Order of two Bloch levels at Y in an orthorhombic lattice with space group Pnna

A particle in the infinite continuum has H = −∇² + V, with

V = C₁ − 0.5 C₂ + 0.5 C₃
C₁ = sin x sin z
C₂ = cos y cos z
C₃ = cos x sin y sin 3z

The coordinates are the phases bᵢ·r of the cell's reciprocal basis, so ∇² = ∂x² + 1.5∂y² + 0.5∂z², with energies in units of ħ²b₁²/2m. Reciprocal vectors G = (h, j, l) have integer entries, and |G|² = h² + 1.5j² + 0.5l².

At Bloch vector k = (0, 1/2, 0), sector A is odd under (x, y, z) → (x + π, −y + π, z + π) and (x + π, y, −z). Sector B is even under (x + π, y, −z), and odd under (x, −y + π, −z + π). Bound their lowest levels, E_A and E_B, and Δ = E_B − E_A.

Bounds are rounded outwards (lower ones down, upper ones up), and each term in a sum's upper bound is rounded up. Percentages and bounds on Δ come from the printed numbers.

Term by term V ≥ −(1×1 + 0.5×1 + 0.5×1) = −2, and subdividing the cell proves V ≥ v = −1.12.

Sector A has symmetrized waves of kinetic energy 0.875, 1.375, 1.375, …, of which 13 are needed.

function | kinetic energy t | mean square
f₁ = cos(y/2) sin z + sin(y/2) sin z | 0.875 | 1/2
f₂ = cos(x + y/2) − sin(x − y/2) | 1.375 | 1
f₃ = sin(x + y/2) + cos(x − y/2) | 1.375 | 1
f₄ = cos(y/2) sin 2z − sin(y/2) sin 2z | 2.375 | 1/2
f₅ = cos(x + y/2) cos 2z − sin(x − y/2) cos 2z | 3.375 | 1/2
f₆ = sin(x + y/2) cos 2z + cos(x − y/2) cos 2z | 3.375 | 1/2
f₇ = cos(3y/2) sin 2z + sin(3y/2) sin 2z | 5.375 | 1/2
f₈ = cos(x + 3y/2) cos 2z + sin(x − 3y/2) cos 2z | 6.375 | 1/2
f₉ = sin(x + 3y/2) cos 2z − cos(x − 3y/2) cos 2z | 6.375 | 1/2
f₁₀ = cos(x + y/2) cos 4z − sin(x − y/2) cos 4z | 9.375 | 1/2
f₁₁ = sin(x + y/2) cos 4z + cos(x − y/2) cos 4z | 9.375 | 1/2
f₁₂ = cos(x + 3y/2) cos 4z + sin(x − 3y/2) cos 4z | 12.375 | 1/2
f₁₃ = sin(x + 3y/2) cos 4z − cos(x − 3y/2) cos 4z | 12.375 | 1/2

C₁f₁ = −(1/4) f₂ + (1/4) f₃ + (1/4) f₅ − (1/4) f₆
C₂f₁ = (1/4) f₄ + (1/4) f₇
C₃f₁ = (1/8) f₅ + (1/8) f₆ − (1/8) f₈ + (1/8) f₉ − (1/8) f₁₀ − (1/8) f₁₁ + (1/8) f₁₂ − (1/8) f₁₃
Vf₁ = −0.25 f₂ + 0.25 f₃ − 0.125 f₄ + 0.3125 f₅ − 0.1875 f₆ − 0.125 f₇ − 0.0625 f₈ + 0.0625 f₉ − 0.0625 f₁₀ − 0.0625 f₁₁ + 0.0625 f₁₂ − 0.0625 f₁₃

So f₁ has energy θ = 0.875, and squared couplings (after normalization) w₂ = 0.25²×2 = 0.125, w₃ = 0.25²×2 = 0.125, w₄ = 0.125² = 0.015625, w₅ = 0.3125² = 25/256, w₆ = 0.1875² = 9/256, w₇ = 0.125² = 0.015625, w₈ = 0.0625² = 1/256, w₉ = 0.0625² = 1/256, w₁₀ = 0.0625² = 1/256, w₁₁ = 0.0625² = 1/256, w₁₂ = 0.0625² = 1/256 and w₁₃ = 0.0625² = 1/256. W = V − v is nonnegative with mean 1.12 in f₁, so Cauchy–Schwarz gives W ≥ |Wf₁⟩⟨Wf₁|/⟨f₁, Wf₁⟩ (Aronszajn). This rank-one term lifts the lowest level of −∇² + v from −0.245 to at least E, for any E between that and the next level, 0.255, at which Σ w/(t + v − E) ≤ 1.12²/(E + 0.245) − 1.12. At E = 0.13 the left side is 0.25/0.125 + 0.015625/1.125 + 0.1328125/2.125 + 0.015625/4.125 + 0.0078125/5.125 + 0.0078125/8.125 + 0.0078125/11.125 ≤ 2.000 + 0.014 + 0.063 + 0.004 + 0.002 + 0.001 + 0.001 = 2.085 and the right is at least 2.225, so E_A ≥ 0.13. V averages 0 in f₂, so f₁ + u f₂ has energy (0.875 − u + 2.75 u²)/(1 + 2 u²), and u = 0.37 gives E_A ≤ 0.70.

Sector B starts at t = 0.375, 0.875, 1.875, …, of which nine are needed.

function | t | mean square
g₁ = cos(y/2) − sin(y/2) | 0.375 | 1
g₂ = cos(y/2) cos z + sin(y/2) cos z | 0.875 | 1/2
g₃ = sin(x + y/2) sin z − cos(x − y/2) sin z | 1.875 | 1/2
g₄ = cos(x + y/2) sin z + sin(x − y/2) sin z | 1.875 | 1/2
g₅ = cos(3y/2) cos z − sin(3y/2) cos z | 3.875 | 1/2
g₆ = sin(x + y/2) sin 3z − cos(x − y/2) sin 3z | 5.875 | 1/2
g₇ = cos(x + y/2) sin 3z + sin(x − y/2) sin 3z | 5.875 | 1/2
g₈ = sin(x + 3y/2) sin 3z + cos(x − 3y/2) sin 3z | 8.875 | 1/2
g₉ = cos(x + 3y/2) sin 3z − sin(x − 3y/2) sin 3z | 8.875 | 1/2

C₁g₁ = (1/2) g₃ + (1/2) g₄
C₂g₁ = (1/2) g₂ + (1/2) g₅
C₃g₁ = (1/4) g₆ − (1/4) g₇ + (1/4) g₈ + (1/4) g₉
Vg₁ = −0.25 g₂ + 0.5 g₃ + 0.5 g₄ − 0.25 g₅ + 0.125 g₆ − 0.125 g₇ + 0.125 g₈ + 0.125 g₉

Here θ = 0.375, and w₂ = 0.25²/2 = 0.03125, w₃ = 0.5²/2 = 0.125, w₄ = 0.5²/2 = 0.125, w₅ = 0.25²/2 = 0.03125, w₆ = 0.125²/2 = 0.0078125, w₇ = 0.125²/2 = 0.0078125, w₈ = 0.125²/2 = 0.0078125 and w₉ = 0.125²/2 = 0.0078125. Now W has mean 1.12, and E = −0.27 lies between −0.745 and −0.245. The sum is 0.03125/0.025 + 0.25/1.025 + 0.03125/3.025 + 0.015625/5.025 + 0.015625/8.025 ≤ 1.250 + 0.244 + 0.011 + 0.004 + 0.002 = 1.511, against 1.12²/0.475 − 1.12 ≥ 1.52, so E_B ≥ −0.27. V averages 0 in g₃, so g₁ + u g₃ has energy (0.375 + 0.5 u + 0.9375 u²)/(1 + 0.5 u²), and u = −0.32 gives E_B ≤ 0.30.

So far −0.97 ≤ Δ ≤ 0.17, which leaves the order open. Now let P project on a sector's n functions of least kinetic energy, listed above or not. Ritz's upper bound ignores the rest. Schur's lower bound keeps the couplings to them, but lowers V to −1.12 among them. Aronszajn's lowers W = V + 1.12 ≥ 0 to WP(PWP)⁻¹PW, and also bounds the second level, which Temple's inequality needs.

sector | n | Ritz (upper) | Schur | Aronszajn | Temple | (upper − best lower)/splitting | time
A | 1 | 0.88 | −0.05 | 0.13 | no bound | 220% | 4 ms
A | 3 | 0.566 | 0.450 | 0.467 | −0.581 | 29% | 4 ms
A | 8 | 0.519 | 0.496 | 0.498 | 0.402 | 6.2% | 5 ms
A | 19 | 0.5041 | 0.5008 | 0.5008 | 0.4739 | 0.97% | 7 ms
A | 42 | 0.50191 | 0.50115 | 0.50116 | 0.49148 | 0.22% | 13 ms
A | 97 | 0.5012138 | 0.5012083 | 0.5012083 | 0.5010808 | 0.0016% | 35 ms
B | 1 | 0.38 | −0.32 | −0.27 | no bound | 190% | 4 ms
B | 4 | 0.183 | 0.149 | 0.153 | 0.023 | 8.8% | 4 ms
B | 9 | 0.1680 | 0.1578 | 0.1584 | 0.0954 | 2.8% | 5 ms
B | 23 | 0.1618 | 0.1597 | 0.1597 | 0.1384 | 0.62% | 8 ms
B | 55 | 0.159992 | 0.159952 | 0.159952 | 0.159151 | 0.012% | 15 ms
B | 124 | 0.15995566 | 0.15995511 | 0.15995511 | 0.15993720 | 0.00016% | 46 ms

Hence −0.34125869 ≤ Δ ≤ −0.34125264, and B is lower. Among all the levels at this k (uncertified), E_A is shared by bands 3 and 4 and E_B is shared by bands 1 and 2.

First-order perturbation theory gives Δ = −0.5. Second order gives 0.875 − 0.25/0.5 − 0.015625/1.5 − 0.1328125/2.5 − 0.015625/4.5 − 0.0078125/5.5 − 0.0078125/8.5 − 0.0078125/11.5 ≈ 0.30497 for A, which is provably too low, by about 58% of |Δ|. For B it gives 0.375 − 0.03125/0.5 − 0.25/1.5 − 0.03125/3.5 − 0.015625/5.5 − 0.015625/8.5 ≈ 0.13223, which is provably too low, by about 8.1% of |Δ|.

Against E_B ≈ 0.15996, at n = 9 the Ritz value, 0.16794, is 0.00798 too high and the Schur bound, 0.15788, is 0.00208 too low. The omitted part of the state has mean kinetic energy 5.8 and mean potential −0.02 (uncertified), where the bound assumes −1.12. Giving every omitted function the least of their kinetic energies, 4.375, makes the Schur bound 0.15232, which multiplies its error by 3.7. Using the floor −2 instead makes the Schur bound 0.15517, which multiplies its error by 2.3.